LiHe₃⁸⁺ as a triangle with a tail, lowest π state: a lower bound from the local energy, built term by term

An electron moves around these fixed nuclei, with positions (x, y, z) in bohr:
  1: charge 3 at (0.4, 0, 0)
  2: charge 2 at (−2.72, 1.8, 0)
  3: charge 2 at (−2.72, −1.8, 0)
  4: charge 2 at (4.08, 0, 0)
E is the lowest level that is odd in z. In atomic units, without the constant repulsion between the nuclei, H = −∇²/2 + V, where V is the sum over the nuclei of −(charge)/(distance from the nucleus). The lowest such state is χ = z times a positive function, as it has no nodes beyond those that its symmetry forces. Since ∇²χ = 0, ∇²(χf) = χΔf, where Δf = ∇²f + 2∇χ·∇f/χ.
A variational calculation with many Gaussians gives E ≈ −2.720 (computed). The task is to prove a lower bound without a basis set.

Terms that are alike share a coefficient, and are written as sums:
  Σ_A is over nucleus 1
  Σ_B is over nuclei 2 and 3
  Σ_C is over nucleus 4
  Σ_K is over the pairs (1, 2) and (1, 3), 3.6 apart
  Σ_L is over the pair (2, 3), 3.6 apart
  Σ_M is over the pair (1, 4), 3.7 apart
Inside a sum, a is the electron's distance from the first nucleus and b from the second. So |∇a| = 1 and Δa = 4/a, and c = ∇a·∇b is the cosine of the angle between the directions to the two nuclei. Also r² = x² + y² + z².

The local energy of φ = χ exp(−S) is
  W = Hφ/φ = V + ΔS/2 − |∇S|²/2.
For any state ψ of this symmetry, integration by parts gives ⟨ψ|H − W|ψ⟩ = ∫|∇ψ − ψ∇φ/φ|²/2 ≥ 0, so E ≥ inf W (Barta's inequality). Here S must be finite inside the region. It may have cusps, but no kink across a surface, which would add a delta function to W. W is concave in the coefficients of S, so optimizing them is a convex problem with one constraint for each configuration, and only a few constraints are active. Adding a multiple of f to S changes W at the rate Δf/2 − ∇S·∇f. It can raise the best bound by at most its coefficient times the sum of these rates, weighted by the active constraints' Lagrange multipliers. Limits are for ε → 0⁺. Where W diverges, the constraint is that its leading coefficient is not negative, and the rates are those of that coefficient. The rates use the printed coefficients. Multipliers and optimized values are only computed. The multipliers add up to 1, apart from those where W diverges, and negligible ones are left out. “Proved” means that W ≥ the bound was verified for all configurations by interval arithmetic on boxes, with 1/r as a coordinate far away, and with each pole bounded through its coefficient. Proved bounds are rounded down, and the gaps and their percentages come from the bounds and E as printed.

Start with S = α Σ_A(a) + β Σ_B(a) + γ Σ_C(a), a product of orbitals on all the nuclei. W's poles at the nuclei must not be negative, so α ≥ 3/2, β ≥ 1 and γ ≥ 1. But far away all the ∇a are parallel, so |∇S|² tends to at least 81/4, and the best bound is only −81/8. S needs each cusp only near its own nucleus.

Each new term comes from a scan of simple ones, with additive constants sized from the variational calculation. Every candidate in turn is added, with all the coefficients roughly optimized, and one is picked by how close its bound comes to the computed E, with a penalty for a long formula. The other candidates shown are sampled afterwards, favouring those that gain, but leaving out any that beat it or nearly tie. Pairs of the candidates shown are tried too, though some may be skipped. A pair is kept only if it looks clearly better than those tried that include the term picked and have no tiny coefficient. The search also tries dropping a term that it added earlier. These tries are reported only when they are adopted.

Round 1. About 270 candidates are tried for a term δf, including these:
  f = Σ_L(1/(5 + ab)), Δf = Σ_L(−4a/(b(5 + ab)²) − 4b/(a(5 + ab)²) − 2c/(5 + ab)² + 2a²/(5 + ab)³ + 2b²/(5 + ab)³ + 4abc/(5 + ab)³).
  f = ln(Σ_A(exp(−2a)) + Σ_B(exp(−2a)) + 0.7 Σ_C(exp(−2a))).
  f = Σ_C(ln(5 + a)), Δf = Σ_C(4/(a(5 + a)) − 1/(5 + a)²).
  f = ln(5 Σ_A(exp(−0.8a)) + Σ_B(exp(−0.8a)) + Σ_C(exp(−0.8a))).
  f = Σ_B(a²/(5 + a)), Δf = Σ_B(10/(5 + a) − 8a/(5 + a)² + 2a²/(5 + a)³).
  f = Σ_B(√(5 + a²)), Δf = Σ_B(5/√(5 + a²) − a²/((5 + a²)√(5 + a²))).
With all the coefficients optimized again:
  f | best δ | bound
  Σ_L(1/(5 + ab)) | −21 | −7.06
  ln(Σ_A(exp(−2a)) + Σ_B(exp(−2a)) + 0.7 Σ_C(exp(−2a))) | −0.48 | −2.98
  Σ_C(ln(5 + a)) | 0.41 | −9.87
  ln(5 Σ_A(exp(−0.8a)) + Σ_B(exp(−0.8a)) + Σ_C(exp(−0.8a))) | −1.9 | −2.76
  Σ_B(a²/(5 + a)) | −3.1 | −6.75
  Σ_B(√(5 + a²)) | −2.3 | −6.75
Keep ln(5 Σ_A(exp(−0.8a)) + Σ_B(exp(−0.8a)) + Σ_C(exp(−0.8a))), so that S = α Σ_A(a) + β Σ_B(a) + γ Σ_C(a) + δ ln(5 Σ_A(exp(−0.8a)) + Σ_B(exp(−0.8a)) + Σ_C(exp(−0.8a))).
With δ = −2, γ = 0.13, β = 0.14 and α = −0.04, E ≥ −2.762 is proved, which leaves a gap of 0.042 to the computed E.
At the optimum, the active constraints are:
  (1) (−1.14, 0, 1.65), 2.3 from nucleus 1: multiplier 0.68
  (2) (1, 0, 1), 1.2 from nucleus 1: multiplier 0.2
  (3) (0.86, 0, 0), 0.46 from nucleus 1: multiplier 0.12

Round 2. About 270 candidates are tried for a term ηf, including these:
  f = Σ_K(a/(5 + b)), Δf = Σ_K(4/(a(5 + b)) − 4a/(b(5 + b)²) − 2c/(5 + b)² + 2a/(5 + b)³).
  f = Σ_K(ab/(5 + a + b)), Δf = Σ_K(4a/(b(5 + a + b)) + 4b/(a(5 + a + b)) + 2c/(5 + a + b) − 2a(3 + c)/(5 + a + b)² − 2b(3 + c)/(5 + a + b)² + 4ab(1 + c)/(5 + a + b)³).
  f = Σ_L(ln(2 + ab)), Δf = Σ_L(4a/(b(2 + ab)) + 4b/(a(2 + ab)) + 2c/(2 + ab) − a²/(2 + ab)² − b²/(2 + ab)² − 2abc/(2 + ab)²).
  f = Σ_K(ab/(1 + a + b)), Δf = Σ_K(4a/(b(1 + a + b)) + 4b/(a(1 + a + b)) + 2c/(1 + a + b) − 2a(3 + c)/(1 + a + b)² − 2b(3 + c)/(1 + a + b)² + 4ab(1 + c)/(1 + a + b)³).
  f = Σ_K(ln(a² + b²)), Δf = Σ_K(20/(a² + b²) − 4a²/(a² + b²)² − 4b²/(a² + b²)² − 8abc/(a² + b²)²).
With all the coefficients optimized again:
  f | rates at (1), (2), (3) | weighted sum | best η | bound
  Σ_K(a/(5 + b)) | −0.144, 0.0234, 0.598 | −0.021 | −1.4 | −2.740
  Σ_K(ab/(5 + a + b)) | −0.19, −0.027, 2.2 | 0.13 | 0.22 | −2.741
  Σ_L(ln(2 + ab)) | 0.11, −0.30, −0.46 | −0.040 | −0.24 | −2.754
  Σ_K(ab/(1 + a + b)) | −0.33, −0.085, 3.5 | 0.18 | 0.097 | −2.748
  Σ_K(ln(a² + b²)) | −0.071, −0.58, −0.66 | −0.24 | −0.086 | −2.743
Keep Σ_K(a/(5 + b)), so that S = α Σ_A(a) + β Σ_B(a) + γ Σ_C(a) + δ ln(5 Σ_A(exp(−0.8a)) + Σ_B(exp(−0.8a)) + Σ_C(exp(−0.8a))) + η Σ_K(a/(5 + b)).
With η = −1.4, δ = −1.7, γ = 0.11, β = 0.1042 and α = 0.51, E ≥ −2.7411 is proved, which leaves a gap of 0.021.
At the optimum, the active constraints are:
  (1) (1.2, 1.4, 0.9), 1.8 from nucleus 1: multiplier 0.547
  (2) (−1, 0, 1.1), 1.8 from nucleus 1: multiplier 0.45
  (3) (−5.9, 3.1, 0), 3.4 from nucleus 2: multiplier 0.003
  (4) (0.4 + ε, 0, 0), on nucleus 1: εW → 2α − 1.55δ + 0.465η − 3 (to three digits), multiplier 0.19

Round 3. About 270 candidates are tried for a term ζf, including these:
  f = ln(Σ_A(exp(−2a)) + Σ_B(exp(−2a)) + 1.5 Σ_C(exp(−2a))).
  f = ln(2 Σ_A(exp(−1.2a)) + Σ_B(exp(−1.2a)) + Σ_C(exp(−1.2a))).
  f = Σ_K(1/(a + b)), Δf = Σ_K(−4/(a(a + b)²) − 4/(b(a + b)²) + 4(1 + c)/(a + b)³).
  f = Σ_M(1/(2 + ab)), Δf = Σ_M(−4a/(b(2 + ab)²) − 4b/(a(2 + ab)²) − 2c/(2 + ab)² + 2a²/(2 + ab)³ + 2b²/(2 + ab)³ + 4abc/(2 + ab)³).
  f = Σ_C(a²/(0.5 + a)), Δf = Σ_C(10/(0.5 + a) − 8a/(0.5 + a)² + 2a²/(0.5 + a)³).
  f = Σ_K(ln(5 + ab)), Δf = Σ_K(4a/(b(5 + ab)) + 4b/(a(5 + ab)) + 2c/(5 + ab) − a²/(5 + ab)² − b²/(5 + ab)² − 2abc/(5 + ab)²).
With all the coefficients optimized again:
  f | rates at (1), (2), (3), (4) | weighted sum | best ζ | bound
  ln(Σ_A(exp(−2a)) + Σ_B(exp(−2a)) + 1.5 Σ_C(exp(−2a))) | 1.3, 0.77, 3.0, −4.0 | 0.31 | 0.038 | −2.7323
  ln(2 Σ_A(exp(−1.2a)) + Σ_B(exp(−1.2a)) + Σ_C(exp(−1.2a))) | 0.717, 0.241, 1.79, −2.35 | 0.060 | 0.28 | −2.7302
  Σ_K(1/(a + b)) | 0.085, −0.035, 0.055, −0.31 | −0.028 | −0.15 | −2.7371
  Σ_M(1/(2 + ab)) | 0.043, 0.040, 0.0061, −1.8 | −0.30 | −0.044 | −2.7346
  Σ_C(a²/(0.5 + a)) | 0.501, −0.616, −1.83, 0 | −0.0086 | no gain (meaning under about 1% of what is left to gain)
  Σ_K(ln(5 + ab)) | −0.68, 0.087, −1.1, 2.9 | 0.21 | 0.033 | −2.7346
Keep ln(2 Σ_A(exp(−1.2a)) + Σ_B(exp(−1.2a)) + Σ_C(exp(−1.2a))), so that S = α Σ_A(a) + β Σ_B(a) + γ Σ_C(a) + δ ln(5 Σ_A(exp(−0.8a)) + Σ_B(exp(−0.8a)) + Σ_C(exp(−0.8a))) + η Σ_K(a/(5 + b)) + ζ ln(2 Σ_A(exp(−1.2a)) + Σ_B(exp(−1.2a)) + Σ_C(exp(−1.2a))).
With ζ = 0.28, η = −1.47, δ = −2.12, γ = 0.1028, β = 0.0957 and α = 0.5296, E ≥ −2.7305 is proved, which leaves a gap of 0.011.

So far, S = 0.5296 Σ_A(a) + 0.0957 Σ_B(a) + 0.1028 Σ_C(a) − 2.12 ln(5 Σ_A(exp(−0.8a)) + Σ_B(exp(−0.8a)) + Σ_C(exp(−0.8a))) − 1.47 Σ_K(a/(5 + b)) + 0.28 ln(2 Σ_A(exp(−1.2a)) + Σ_B(exp(−1.2a)) + Σ_C(exp(−1.2a)))
gives E ≥ −2.7305. The gap is 0.39% of the binding energy, −E.

The search went further. Those steps are left out, as each gained little or was not proved, but they did lead to a better bound. The best one proved is E ≥ −2.7295, which leaves a gap of 0.0095, and comes from
  S = 0.4935 Σ_A(a) + 0.0952 Σ_B(a) + 0.1048 Σ_C(a) − 2.2 ln(5 Σ_A(exp(−0.8a)) + Σ_B(exp(−0.8a)) + Σ_C(exp(−0.8a))) − 1.48 Σ_K(a/(5 + b)) + 0.3 ln(2 Σ_A(exp(−1.2a)) + Σ_B(exp(−1.2a)) + Σ_C(exp(−1.2a))) − 0.01z²/(2 + r²)².